Casimir inequalities for the spin-(½, 2, ½) Heisenberg trimerized chain

Each cell n ∈ ℤ has spins aₙ, bₙ and cₙ of lengths ½, 2 and ½ (ħ = 1), and

H = Σₙ [2 (aₙ·bₙ + bₙ·cₙ) + cₙ·aₙ₊₁].

Bound the ground-state energy per cell, e, in exact rationals by adding angular momenta.

Bounds and percentage ranges are rounded outwards (lower ends down, upper ends up). The gap and percentages come from the printed bounds.

Averaged over n, let x = ⟨aₙ·bₙ + bₙ·cₙ⟩/2 and y = ⟨cₙ·aₙ₊₁⟩, so that e = 4x + y. A block here is two groups of spins, with one coupling inside each and one between them. The pairs in a group of total length A add up to [A(A + 1) − Σs(s + 1)]/2, and groups of lengths A ≥ B have a scalar product in [−B(A + 1), AB]. A block's lowest level, averaged over its images under the lattice's symmetries, is a linear inequality on the means, and a linear program combines these.

Single bonds give x ≥ −3/2 and y ≥ −3/4, so e ≥ −6 − 3/4 = −27/4 = −6.75.

Blocks of three spins:
- c₁·(b₁ + a₂) ≥ −½×(5/2 + 1), so x + y ≥ −7/4 (the last optimum had −9/4).
Then e = 3x + (x + y) ≥ −9/2 − 7/4 = −25/4 = −6.25. An optimal point is x = −3/2, y = −1/4. Such blocks of four, five or six gain nothing in x and y alone.

All two-group blocks of up to six among seven consecutive spins (ordered a₁, b₁, c₁, a₂, …), with 12 unknowns, stay at −25/4.

From above, take products of blocks in which two groups at full length are coupled to their least total spin. The projection theorem gives the moments, and a bond between blocks has their product. Periods of 1, 2 and 3 cells were searched.
- Single spins, repeated every two cells: point a₁, c₁, b₂ up and b₁, a₂, c₂ down. Then x = −1 and y = −1/4, so e ≤ −17/4 = −4.25.
- Pairs, repeated every two cells: couple b₁ with a₁ to total spin 3/2, pointing up, so that ⟨a₁·b₁⟩ = −3/2, ⟨bᶻ₁⟩ = 9/5 and ⟨aᶻ₁⟩ = −3/10; likewise b₂ with c₂, pointing down; point a₂ up and c₁ down. Then x = (−2×3/2 − 2×9/10)/4 = −6/5 and y = (−1/4 − 9/100)/2 = −17/100, so e ≤ −497/100 = −4.97.
- Up to five spins, repeated every two cells: couple b₁ with a₁ + c₁ (spin 1) to total spin 1, pointing up, so that, for example, ⟨a₁·b₁⟩ = −3/2, ⟨bᶻ₁⟩ = 3/2 and ⟨aᶻ₁⟩ = −1/4; likewise b₂ with a₂ + c₂, pointing down. Then x = −3/2 and y = −1/16, so e ≤ −97/16 = −6.0625.

Numerically, locally translation-invariant density matrices on 8 spins certify e ≥ −6.1239 (1 s for the best cluster tried), and a matrix-product state of bond dimension 32 certifies e ≤ −6.1153 (2 s). The gap between the rational bounds −25/4 and −97/16 is 0.188, about 3.1% of |e| ≈ 6.1153. By the numerical bounds, the rational lower bound's own error is 67 to 72% of that gap.

The matrix-product state has x = −1.493 and y = −0.144 (uncertified). Its excess over −25/4 is the sum of each inequality's slack times its multiplier:

inequality | slack | multiplier | product
x ≥ −3/2 | 0.007 | 3 | 0.021
x + y ≥ −7/4 | 0.113 | 1 | 0.113

These products, from the rounded means, add up to 0.134.

With coupling J on the y bonds, e = 4x + Jy. The inequalities above give:

J | optimal x, y | e ≥
0 to 4 | −3/2, −1/4 | −6 − (1/4)J
4 to 8 | −1, −3/4 | −4 − (3/4)J